Six quantum particles joined as an octahedron: bounds from springs

Six distinguishable particles of mass 1, except that number 6 has mass 2, move in the one-dimensional continuum at zero total momentum. They are bonded along 12, 13, 14, 15, 23, 24, 26, 35, 36, 45, 46, 56, and H = Σpᵢ²/2mᵢ + Σ_bonds v(r), with ħ = 1. Bound the ground-state energy E for v = ln r and v = r³.

Bounds are rounded outwards (lower ones down, upper ones up), and the constants in their formulas in the safe direction. Percentages come from the printed numbers.

If the kinetic energy is at least Σap², with each p conjugate to its bond, then E is at least the sum of the lowest levels e(a) of ap² + v. The naive split divides each particle's 1/2m equally among its bonds. Any springs kr²/2 on the bonds give a split that wastes nothing: if their ground state has ⟨r²⟩ = (1/2)D on a bond, then a = kD²/2 and p = Σₗ⟨rₗ·r⟩pₗ/⟨r²⟩ (optimized Hall–Post). In the tables D, a and e are rounded down in turn, and sums count each bond of a row. For k = 1 the normal modes' z = ω² solve (z − 4)²(z − 6)(z² − 8z + 14) = 0, and are 2.59, 4, 4, 5.41, 6, so Σω = ΣD ≈ 10.38.
bonds | naive a | D | a
12, 13, 14, 15 | 1/8 + 1/8 = 1/4 | 0.907456 | 0.411738
23, 24, 35, 45 | 1/8 + 1/8 = 1/4 | 0.908248 | 0.412457
26, 36, 46, 56 | 1/8 + 1/16 = 3/16 | 0.780388 | 0.304502

For v = ln r, scaling gives e(a) ≥ −0.529838 + (ln a)/2. The best springs obey k ∝ 1/D, solved by iteration (0.05 s) and rounded.
bond | naive e | e at k = 1 | tuned k | D | a | e
12 (×4) | −1.2230 | −0.9736 | 0.81 | 0.99660 | 0.40225 | −0.9852
23 (×4) | −1.2230 | −0.9727 | 0.82 | 0.98162 | 0.39506 | −0.9942
26 (×4) | −1.3669 | −1.1244 | 1 | 0.80875 | 0.32703 | −1.0887
Summing over bonds gives E ≥ −15.2516 (naive), −12.2828 (k = 1) and −12.2724 (tuned k). Parabolas α + 6.14 kr²/2 that touch v lie above it, so envelope theory gives Σα + (1/2)Σω ≤ −16.0706 + 4.8419 × √6.14, and E ≤ −4.0728. A Gaussian with variances sD has ⟨H⟩ ≤ 1.2105/s + 6 ln s − 8.0905, so E ≤ −11.6948 at s = 0.202. Write it as exp(−ρ²/4s). Any function of this hyperradius ρ sees at most −0.96840∇² + 12 ln ρ − 16.468 in 5 dimensions, the operator that reproduces those terms, so E ≤ −11.8764. A sum of 50 Gaussians reaches −11.9818 (13 s).
Thus −12.2724 ≤ E ≤ −11.9818. Relative to ⟨T⟩ = 6, the three splits fall short by 54%, 5.0% and 4.8%, and the envelope misses by 132%. Tuning the springs closes 3% of the gap left at k = 1.

For v = r³, scaling gives e(a) ≥ 1.02294 a^(3/5). The best springs obey k ∝ √D, solved by iteration (0.05 s) and rounded.
bond | naive e | e at k = 1 | tuned k | D | a | e
12 (×4) | 0.4452 | 0.600651 | 1 | 0.910421 | 0.414433 | 0.603007
23 (×4) | 0.4452 | 0.601280 | 1 | 0.915084 | 0.418689 | 0.606715
26 (×4) | 0.3746 | 0.501192 | 0.93 | 0.798877 | 0.296765 | 0.493512
Summing over bonds gives E ≥ 5.0600 (naive), 6.812492 (k = 1) and 6.812936 (tuned k). Parabolas α + 1.76 kr²/2 that touch v lie below it, so envelope theory gives Σα + (1/2)Σω ≥ −1.1325 + 5.1369 × √1.76, and E ≥ 5.6823. A Gaussian with variances sD has ⟨H⟩ ≤ 1.28424/s + 15.6902 s^(3/2), so E ≤ 6.8506 at s = 0.312. Functions of its hyperradius see at most −1.02740∇² + 1.22905 ρ³ in 5 dimensions, so E ≤ 6.8343. A sum of 50 Gaussians reaches 6.8296 (2.0 s).
Thus 6.812936 ≤ E ≤ 6.8296. Relative to the best upper bound, the three splits fall short by 26%, 0.25% and 0.24%, and the envelope misses by 17%. Tuning the springs closes 3% of the gap left at k = 1.